Certified correlations of the spin-½ Heisenberg chain with off-diagonal exchange

Each site n ∈ ℤ has a spin Sₙ of length ½ (ħ = 1), and

H = Σₙ [Sₙ·Sₙ₊₁ + 0.25 (SᶻₙSˣₙ₊₁ + SˣₙSᶻₙ₊₁)].

Bound the mean of O = SˣₙSˣₙ₊₂, averaged over n, in every ground state, and then other correlations.

Bounds, including those on probabilities, are rounded outwards (lower ones down, upper ones up). Widths and probabilities come from the printed bounds.

The spectrum of O runs from −0.25 to 0.25. A matrix-product state of bond dimension χ = 48 has energy at most U = −0.4478 per site. A ground state of H is a trial state for H + tΣₙO, so if that operator's energy is at least L(t), then t⟨O⟩ ≥ L(t) − U.

For t = 0.5, that operator is the sum of the translates of

K = 0.16 S₁·S₂ + 0.34 S₂·S₃ + 0.34 S₃·S₄ + 0.16 S₄·S₅ + 0.06 (Sᶻ₁Sˣ₂ + Sˣ₁Sᶻ₂) + 0.065 (Sᶻ₂Sˣ₃ + Sˣ₂Sᶻ₃) + 0.065 (Sᶻ₃Sˣ₄ + Sˣ₃Sᶻ₄) + 0.06 (Sᶻ₄Sˣ₅ + Sˣ₄Sᶻ₅) + 0.18 Sˣ₁Sˣ₃ + 0.14 Sˣ₂Sˣ₄ + 0.18 Sˣ₃Sˣ₅.

The lowest of the 32 levels of K is −0.4521. So ⟨O⟩ ≥ (−0.453 + 0.4478)/0.5 ≥ −0.011.

For t = −1, take

K = 0.5 S₁·S₂ + 0.5 S₂·S₃ + 0.125 (Sᶻ₁Sˣ₂ + Sˣ₁Sᶻ₂) + 0.125 (Sᶻ₂Sˣ₃ + Sˣ₂Sᶻ₃) − Sˣ₁Sˣ₃.

The lowest of the 8 levels of K is −0.64501. The lowest is a root of 512λ³ + 128λ² − 132λ − 1. So ⟨O⟩ ≤ (−0.646 + 0.4478)/(−1) ≤ 0.199.

Averaged over translations, any state's density matrix on S₁…S₆ has equal marginals on its first and last five spins. Minimizing the energy over all such matrices, at round values of t picked with hindsight from the optimization below, gives:

t | L(t) | ⟨O⟩
−1 | −0.606 | ≤ 0.159
−0.5 | −0.525 | ≤ 0.155
−0.2 | −0.4884 | ≤ 0.203
0.2 | −0.4595 | ≥ −0.059
0.5 | −0.452 | ≥ −0.009
1 | −0.457 | ≥ −0.010

With t optimized for each side, and shown rounded, the interval closes as follows. Each row rests on separate certificates, which are not printed. Widths are fractions of the operator's spectral range.

cluster | L(0) | best t (lower, upper) | ⟨O⟩ | width | time
S₁S₂S₃ | −0.504 | 0.806, −1.27 | −0.051 to 0.195 | 49% | 0.02 s
S₁…S₄ | −0.504 | 0.806, −1.27 | −0.051 to 0.195 | 49% | 0.02 s
S₁…S₅ | −0.472 | 0.66, −0.62 | −0.005 to 0.152 | 31% | 0.04 s
S₁…S₆ | −0.472 | 0.659, −0.62 | −0.005 to 0.152 | 31% | 0.2 s

Without any U, S₁…S₆ allows −0.25 to 0.25; with U = −0.312 (χ = 1), −0.117 to 0.243; with U = −0.4385 (χ = 2), −0.018 to 0.165.

The same method bounds other means. The last two columns, from the density matrix that gives L(0) and from the trial state, are uncertified.

operator | spectral range | proved on S₁…S₆ | width | at L(0) | trial state
Sₙ·Sₙ₊₁ | 1 | −0.468 to −0.418 | 5.0% | −0.463 | −0.438
SᶻₙSˣₙ₊₁ + SˣₙSᶻₙ₊₁ | 1 | −0.117 to 0.046 | 16% | −0.033 | −0.040
SˣₙSˣₙ₊₁ | 0.5 | −0.199 to −0.110 | 18% | −0.156 | −0.149
SᶻₙSᶻₙ₊₁ | 0.5 | −0.199 to −0.110 | 18% | −0.156 | −0.149
SʸₙSʸₙ₊₁ | 0.5 | −0.196 to −0.100 | 19% | −0.151 | −0.139
SˣₙSˣₙ₊₂ | 0.5 | −0.005 to 0.152 | 31% | 0.072 | 0.067
SᶻₙSᶻₙ₊₂ | 0.5 | −0.005 to 0.152 | 31% | 0.072 | 0.067
SʸₙSʸₙ₊₂ | 0.5 | −0.010 to 0.146 | 31% | 0.066 | 0.054
SˣₙSˣₙ₊₃ | 0.5 | −0.156 to −0.005 | 30% | −0.080 | −0.058

These averages over n have consequences. The spins Sₙ and Sₙ₊₁ are entangled for at least some n, as −0.418 < −0.25, the limit for separable states, and form a singlet with mean probability 66.8 to 71.8%. The signs of ⟨SᶻₙSˣₙ₊₁ + SˣₙSᶻₙ₊₁⟩, ⟨SˣₙSˣₙ₊₂⟩, ⟨SᶻₙSᶻₙ₊₂⟩ and ⟨SʸₙSʸₙ₊₂⟩ stay open.